CH₃ torsion in iodo(methyl)germane: the A–E splitting

The CH₃ group of iodo(methyl)germane (SMILES [CH3][GeH2][I]) turns about its C–Ge bond. In cm⁻¹, on 2π-periodic functions,

H = −5.32 d²/dφ² + V, V = 469(1 − cos 3φ)/2 + (1 − cos 6φ)/2.

V was fitted to MP2/def2-TZVPP energies along a relaxed scan, and F = 5.32 comes from the reduced moment of inertia; the rounded numbers define H.

H mixes the waves exp(imφ) only within a class of m modulo 3. Let E_A and E_E be the lowest levels for m ≡ 0 and m ≡ 1, and bound δ = E_E − E_A. All claims are about this model, not about experiment.

Bounds, including derived ones, are rounded outwards (lower ones down, upper ones up). Widths, ratios and the difference of two Ritz values come from the printed numbers.

With c = cos 3φ, V = 235.5 − 234.5c − c² ≥ 0. The positive function exp(bc) has local energy Hψ/ψ = V + 47.88(bc − b²(1 − c²)). At b = 1.44 that is 136.216 − 165.5528c + 98.28397c², least at c = 0.842, so by Barta's inequality both levels are at least 66.50.

In plane waves the diagonal is 5.32m² + 235, and m is coupled to m ± 3 by −117.25 and to m ± 6 by −0.25. For E_E keep the 5 waves m = −5, −2, 1, 4, 7, whose diagonal entries are 368, 256.28, 240.32, 320.12, 495.68. The lowest eigenvector of this block is about (0.234, 0.585, 0.674, 0.371, 0.104), and gives E_E ≤ 74.01.

Since V ≥ 0 and E_E ≤ 74.1, on the omitted waves H − E_E is at least the diagonal matrix 5.32m² − 74.1, which is 266.38 at m = −8, 457.9 at m = 10, 569.62 at m = −11 and 824.98 at m = 13, and larger beyond. Eliminating them (a Schur complement) therefore takes at most Σₘ H_am H_mb/(5.32m² − 74.1) from the block, as a matrix in a and b. The corners lose 117.25²/266.38 + 0.25²/569.62 = 51.609 at m = −5 and 117.25²/457.9 + 0.25²/824.98 = 30.023 at m = 7; the off-diagonal entries beside them lose 0.110 and 0.0640, and the diagonal loses 0.000235 at m = −2 and 0.000136 at m = 4. With 70.21 subtracted from its diagonal, the lowered block has the positive pivots 246.2, 130.1, 64.24, 35.09, 0.21. So E_E ≥ 70.21.

Keeping more waves of least |m| in each class gives:

waves | E_A | E_E | δ | width/final δ | time
1 | ≤ 235.0 | ≤ 240.4 | no bound | – | <1 ms
3 | [18, 92] | [−141, 95] | [−233, 77] | 73000 | 9 ms
5 | [71.13, 73.37] | [70.21, 74.01] | [−3.2, 2.9] | 1400 | 20 ms
7 | [72.030, 72.080] | [72.018, 72.118] | [−0.07, 0.09] | 38 | 30 ms
9 | [72.04292, 72.04343] | [72.0470, 72.0484] | [0.0035, 0.0055] | 0.47 | 40 ms
11 | [72.0430090, 72.0430118] | [72.0472687, 72.0472773] | [0.004256, 0.004269] | 0.0031 | 60 ms
13 | [72.043009376, 72.043009386] | [72.047269853, 72.047269884] | [0.004260467, 0.004260508] | 9.6×10⁻⁶ | 90 ms

With 1 wave the omitted floor, 47.88 at |m| = 3, is not above the rounded upper bound 235, so E_A has no Schur bound. Barta's bound misses E_A by 5.5, or 1300 times δ, and the Schur bound overtakes it with 5 waves. The two levels' brackets separate with 9 waves. The difference of two Ritz values is no bound: with 7 waves it is 0.038. For iodo(methyl)germane the splitting is 127.72 to 127.73 MHz, 0.000801 of the free rotor's value 5.32 cm⁻¹.

Changing one thing at a time:

change | waves | E_A | δ | lower end/0.004260467
CD₃ (F = 2.71) | 17 | [52.095, 52.096] | [2.413×10⁻⁵, 2.414×10⁻⁵] | 0.00566
CT₃ (F = 1.84) | 19 | [43.165, 43.166] | [5.194×10⁻⁷, 5.196×10⁻⁷] | 0.000122
cos 6φ term dropped | 13 | [71.793, 71.794] | [0.00429980, 0.00429984] | 1.01
coefficient 469 lowered to 400 | 13 | [66.310, 66.311] | [0.009779, 0.009780] | 2.30
coefficient 469 raised to 540 | 13 | [77.513, 77.514] | [0.001909, 0.001910] | 0.448

Without the term in cos 6φ H is Mathieu's operator with q = 469/47.88 ≈ 9.79532. The deep-well formula 287.28·√(2/π)·q^(3/4)·exp(−4√q) gives 0.004641, which is 1.08 times the certified 0.00429980.

Gaps and ratios use the printed bounds unless stated. Intermediate decimals and uncertified values are each rounded from full precision. The final splitting is the row with 13 waves.